Necessary and sufficient conditions for the well r²e^(−r) + e^(−2r) to bind

In the continuum in three dimensions, H = −∇² − g v(r) (ħ = 1, mass ½), with v(r) = r²e^(−r) + e^(−2r). For angular momenta ℓ = 0, 1, 2, 5, 6, 7 and 10, bound the coupling at which the first bound state appears.

Bounds and their coefficients are rounded outwards (lower bounds down, sufficient couplings up). The table of lower bounds and the errors come from the printed numbers.

With t = ln r and λ = ℓ + ½, a sector binds exactly when some w(t), which stands for √r times the radial function, has ∫(w′² + λ²w²) dt < g∫q w² dt, where q = r²v. Hölder's inequality and the sharp Sobolev inequality on the line then require g^p I(p) ≥ C(2λ)^(2p−1), with I(p) = ∫q^p dt and C = p^p Γ(p)²/((p − 1)^(p−1) Γ(2p)) (Glaser–Martin–Grosse–Thirring). p = 1 is Bargmann's condition.

I(1) = ∫ [r³e^(−r) + r e^(−2r)] dr = 6 + 1/4 = 25/4 = 6.25, so g ≥ 8λ/25
I(5/4) = ∫ r^(3/2) (r²e^(−r) + e^(−2r))^(5/4) dr ≈ 8.10191, so g ≥ 0.48360λ^(6/5)
I(3/2) = ∫ r²(r²e^(−r) + e^(−2r))^(3/2) dr ≈ 10.7868, so g ≥ 0.52310λ^(4/3)
I(2) = ∫ [r⁷e^(−2r) + 2r⁵e^(−3r) + r³e^(−4r)] dr = 315/16 + 80/243 + 3/128 = 623329/31104 ≈ 20.04016, so g ≥ 0.51588λ^(3/2)
I(3) = ∫ [r¹¹e^(−3r) + 3r⁹e^(−4r) + 3r⁷e^(−5r) + r⁵e^(−6r)] dr = 492800/6561 + 8505/8192 + 3024/78125 + 5/1944 ≈ 76.1900, so g ≥ 0.45548λ^(5/3)
I(4) = ∫ [r¹⁵e^(−4r) + 4r¹³e^(−5r) + 6r¹¹e^(−6r) + 4r⁹e^(−7r) + r⁷e^(−8r)] dr ≈ 308.663, so g ≥ 0.40937λ^(7/4)
I(6) = ∫ [r²³e^(−6r) + 6r²¹e^(−7r) + 15r¹⁹e^(−8r) + 20r¹⁷e^(−9r) + 15r¹⁵e^(−10r) + 6r¹³e^(−11r) + r¹¹e^(−12r)] dr ≈ 5535.91, so g ≥ 0.35473λ^(11/6)
p → ∞ is Hardy's bound. q peaks at r ≈ 3.99, where dq/dr = −r³(r − 4)e^(−r) − 2r(r − 1)e^(−2r) vanishes, and q ≤ 16993/3620 gives g ≥ 0.21302λ².

The resulting lower bounds on g are:
ℓ | p = 1 | 5/4 | 3/2 | 2 | 3 | 4 | 6 | ∞
0 | 0.160 | 0.2104 | 0.2075 | 0.182 | 0.143 | 0.121 | 0.0995 | 0.0532
1 | 0.480 | 0.786 | 0.898 | 0.9477 | 0.895 | 0.832 | 0.745 | 0.479
2 | 0.800 | 1.45 | 1.77 | 2.039 | 2.097 | 2.034 | 1.90 | 1.33
5 | 1.76 | 3.74 | 5.07 | 6.65 | 7.80 | 8.086 | 8.076 | 6.44
6 | 2.08 | 4.57 | 6.34 | 8.54 | 10.31 | 10.83 | 10.970 | 9.00
7 | 2.40 | 5.42 | 7.67 | 10.5 | 13.0 | 13.91 | 14.261 | 11.9
10 | 3.36 | 8.12 | 12.0 | 17.5 | 22.9 | 25.0 | 26.42 | 23.4

Martin's s-wave condition is g² ∫v dr ∫r²v dr ≥ 1. Here ∫v dr = 2 + 1/2 = 5/2 = 2.5 and ∫r²v dr = 24 + 1/4 = 97/4 = 24.25, so g ≥ 0.128.

Any trial w gives a sufficient coupling, the left side's integral over the right's. Calogero's has a kink at r = R, and the Sobolev optimizers are smooth.
ℓ = 0: √min(r/R, R/r) with R = 3.7 gives 1/4.2083, or 0.238. √sech(ln(r/3.6)) gives (3π/8)/5.48034, or 0.2150.
ℓ = 1: min(r/R, R/r)^(3/2) with R = 3.8 gives 3/2.4329, or 1.234. sech(3 ln(r/3.7)/2) gives 4/4.20230, or 0.95186.
ℓ = 2: min(r/R, R/r)^(5/2) with R = 3.9 gives 5/1.6657, or 3.01. sech²(5 ln(r/3.8)/4) gives 8/3.77860, or 2.1172.
ℓ = 5: min(r/R, R/r)^(11/2) with R = 3.9 gives 11/0.82754, or 13.30. sech³(11 ln(r/3.9)/6) gives (704/35)/2.46523, or 8.160.
ℓ = 6: min(r/R, R/r)^(13/2) with R = 3.9 gives 13/0.70590, or 18.5. sech⁵(13 ln(r/3.9)/10) gives (6656/231)/2.61969, or 10.999.
ℓ = 7: min(r/R, R/r)^(15/2) with R = 3.9 gives 15/0.61498, or 24.4. sech⁵(3 ln(r/3.9)/2) gives (2560/77)/2.32934, or 14.2731.
ℓ = 10: min(r/R, R/r)^(21/2) with R = 3.9 gives 21/0.44277, or 47.5. sech⁸(21 ln(r/3.9)/16) gives (688128/12155)/2.121125, or 26.690.

A validated node count gives the true thresholds, and relative errors are measured from the middle of its interval. The table has them for the better upper bound and for the best finite p above. Its last columns share out the latter's loss, unless that is negligible, between the two inequalities, in the true state (uncertified).
ℓ | between | upper bound's error | p | its error | Hölder's share | Sobolev's
0 | 0.21266 and 0.21267 | 1.1% | 5/4 | 1.1% | 74% | 26%
1 | 0.951060 and 0.951061 | 0.084% | 2 | 0.35% | 83% | 17%
2 | 2.10961 and 2.10962 | 0.36% | 3 | 0.60% | 65% | 35%
5 | 8.1293 and 8.1294 | 0.38% | 4 | 0.53% | 58% | 42%
6 | 10.9865 and 10.9866 | 0.11% | 6 | 0.15% | 59% | 41%
7 | 14.26951 and 14.26952 | 0.025% | 6 | 0.060% | 70% | 30%
10 | 26.6736 and 26.6737 | 0.061% | 6 | 0.95% | 53% | 47%